The first gap of a non-separable two-dimensional optical lattice, without searching the zone

An atom in the infinite continuum has H = −(∂x² + 2∂y²) + V, of period 2π in each coordinate, with

V = −0.8 C₁ − 1.5 C₂ − 0.6 C₃ + 0.5 C₄ − 0.6 C₅ + 0.3 C₆
C₁ = cos x
C₂ = cos y
C₃ = cos 2x
C₄ = cos 2x cos y
C₅ = cos x cos 2y
C₆ = cos 2x cos 2y

All quantities are dimensionless, and Eₙ(k) is the nth Bloch level. Bound Δ = min E₂(k) − max E₁(k).

Bounds are rounded outwards (lower ones down, upper ones up). Percentages and bounds on Δ come from the printed numbers.

First compare with separable potentials. For factors in [−1, 1], a product falls short of 1 by at most the sum of their shortfalls, and is at most the mean of their squares. Both bounds are exact at the origin:

−1 + cos 2x + cos y ≤ C₄ ≤ 1/2 + (1/4) cos 4x + (1/4) cos 2y
−1 + cos x + cos 2y ≤ C₅ ≤ 1/2 + (1/4) cos 2x + (1/4) cos 4y
−1 + cos 2x + cos 2y ≤ C₆ ≤ 1/2 + (1/4) cos 4x + (1/4) cos 4y
V ≥ V₋ = −1.1 − 0.8 cos x + 0.05 cos 2x − cos y + 0.3 cos 2y − 0.15 cos 4y
V ≤ V₊ = 1 − 1.4 cos x − 0.6 cos 2x + 0.2 cos 4x − 1.5 cos y − 0.475 cos 2y + 0.075 cos 4y

Their bands are sums of one-dimensional bands, whose edges are periodic or antiperiodic levels. Leaving out the constants:

axis | V₋: band 1 starts above | V₋: band 2 starts above | V₊: band 1 ends below
x | −0.255 | 0.543 | −0.812
y | −0.213 | 0.882 | −0.457

So E₁ ≤ 1 − 0.812 − 0.457 = −0.269 and, exciting along x, E₂ ≥ −1.1 + 0.543 − 0.213 = −0.77. These bounds overlap, so they don't decide whether there is a gap.

Next put walls at x, y = ±π. Every Bloch state is allowed by free (Neumann) walls, and every state within hard (Dirichlet) walls obeys any Bloch condition. So at all k, E₂ is at least the second free level N₂, and E₁ at most the first hard level D₁. The box's states separate by parity. Term by term V ≥ −(0.8×1 + 1.5×1 + 0.6×1 + 0.5×1 + 0.6×1 + 0.3×1) = −4.3, and subdividing the cell proves V ≥ v = −2.71.

The factor cosⁿ(x/2) vanishes on the walls, and has ⟨−∂x²⟩ = n²/(8n − 4) and ⟨cos hx⟩ = n!²/[(n − h)!(n + h)!]. The product with n = 2 and 2 has kinetic energy 1/3 + 2/3, and ⟨C₁⟩ = 2/3, ⟨C₂⟩ = 2/3, ⟨C₃⟩ = 1/6, ⟨C₄⟩ = 1/9, ⟨C₅⟩ = 1/9 and ⟨C₆⟩ = 1/36. So D₁ ≤ −0.636.

N₂ is the least of the second all-even free level and the other parities' lowest ones. To see how one is bounded, take the lowest that is odd only in x.

function | kinetic energy t | mean square
f₁ = sin(x/2) | 0.25 | 1/2
f₂ = sin(3x/2) | 2.25 | 1/2
f₃ = sin(x/2) cos y | 2.25 | 1/4
f₄ = sin(3x/2) cos y | 4.25 | 1/4
f₅ = sin(5x/2) | 6.25 | 1/2
f₆ = sin(5x/2) cos y | 8.25 | 1/4
f₇ = sin(x/2) cos 2y | 8.25 | 1/4
f₈ = sin(3x/2) cos 2y | 10.25 | 1/4
f₉ = sin(5x/2) cos 2y | 14.25 | 1/4
f₁₀ = sin(x/2) cos 3y | 18.25 | 1/4
f₁₁ = sin(3x/2) cos 3y | 20.25 | 1/4
f₁₂ = sin(5x/2) cos 3y | 24.25 | 1/4

C₁f₁ = −(1/2) f₁ + (1/2) f₂
C₂f₁ = f₃
C₃f₁ = −(1/2) f₂ + (1/2) f₅
C₄f₁ = −(1/2) f₄ + (1/2) f₆
C₅f₁ = −(1/2) f₇ + (1/2) f₈
C₆f₁ = −(1/2) f₈ + (1/2) f₉
Vf₁ = 0.4 f₁ − 0.1 f₂ − 1.5 f₃ − 0.25 f₄ − 0.3 f₅ + 0.25 f₆ + 0.3 f₇ − 0.45 f₈ + 0.15 f₉
C₁f₃ = −(1/2) f₃ + (1/2) f₄
C₂f₃ = (1/2) f₁ + (1/2) f₇
C₃f₃ = −(1/2) f₄ + (1/2) f₆
C₄f₃ = −(1/4) f₂ + (1/4) f₅ − (1/4) f₈ + (1/4) f₉
C₅f₃ = −(1/4) f₃ + (1/4) f₄ − (1/4) f₁₀ + (1/4) f₁₁
C₆f₃ = −(1/4) f₄ + (1/4) f₆ − (1/4) f₁₁ + (1/4) f₁₂
Vf₃ = −0.75 f₁ − 0.125 f₂ + 0.55 f₃ − 0.325 f₄ + 0.125 f₅ − 0.225 f₆ − 0.75 f₇ − 0.125 f₈ + 0.125 f₉ + 0.15 f₁₀ − 0.225 f₁₁ + 0.075 f₁₂

Orthogonal to f₁ and f₃, H ≥ t + v ≥ 2.25 − 2.71 = −0.46. So E = −0.51 is a lower bound if the Schur complement of H − E on f₁ and f₃ is nonnegative. Each other function lowers that by at most the product of its couplings over t + v − E, which leaves 1/2 × [[a, b], [b, c]], with
a = 1.16 − 0.01/0.05 − 0.03125/2.05 − 0.09/4.05 − 0.07625/6.05 − 0.10125/8.05 − 0.01125/12.05 ≥ 0.896
c = 1.655 − 0.015625/0.05 − 0.0528125/2.05 − 0.015625/4.05 − 0.3065625/6.05 − 0.0078125/8.05 − 0.0078125/12.05 − 0.01125/16.05 − 0.0253125/18.05 − 0.0028125/22.05 ≥ 1.258
|b| = |−0.75 − 0.0125/0.05 − 0.040625/2.05 + 0.0375/4.05 + 0.140625/6.05 − 0.028125/8.05 − 0.009375/12.05| ≤ 0.992
As a > 0 and ac ≥ b², this level is at least −0.51. That is above the −0.77 from V₋.

In large bases of sines and cosines, Ritz's method and a Schur complement, with V ≥ −2.71 on the omitted functions, give:

walls | first function | its energy | lowest level | second level
free | 1 | 0 | [−0.842, −0.841] | [0.638, 0.639]
free | sin(y/2) | 1.25 | [0.688, 0.689] | –
free | sin(x/2) | 0.65 | [0.13058, 0.13059] | –
free | sin(x/2) sin(y/2) | 1.9 | [1.632, 1.633] | –
hard | cos(x/2) cos(y/2) | −0.4 | [−0.70272, −0.70271] | –

So N₂ ≥ 0.13058, from the sin(x/2) level, D₁ ≤ −0.70271, and Δ ≥ 0.83329. Conversely, E₂ ≤ 0.13059 at k = (1/2, 0) and E₁ ≥ −0.70272 at (1/2, 1/2), so Δ ≤ 0.83331. Reflected in the walls, a box's states are Bloch states, and here the walls lose nothing within the precision. Smaller bases, with at least one function for each level, fall short of that upper bound on Δ as follows.

kinetic energy up to | free functions | N₂ ≥ | D₁ ≤ | Δ ≥ | relative shortfall | time
1 | 5 | −1.35 | −0.39 | −0.96 | 215% | 8 ms
2.5 | 9 | 0.01 | −0.39 | 0.40 | 52% | 17 ms
5 | 16 | 0.114 | −0.680 | 0.794 | 4.7% | 10 ms
10 | 28 | 0.123 | −0.695 | 0.818 | 1.8% | 9 ms
20 | 51 | 0.13045 | −0.70260 | 0.83305 | 0.031% | 10 ms
40 | 98 | 0.13058 | −0.70271 | 0.83329 | 0.0024% | 11 ms

Moving one pair of walls to 0 and 2π gives N₂ ≥ −0.809 and D₁ ≤ 0.232 for x; N₂ ≥ −0.736 and D₁ ≤ 0.721 for y. Each of these fails to separate the bands.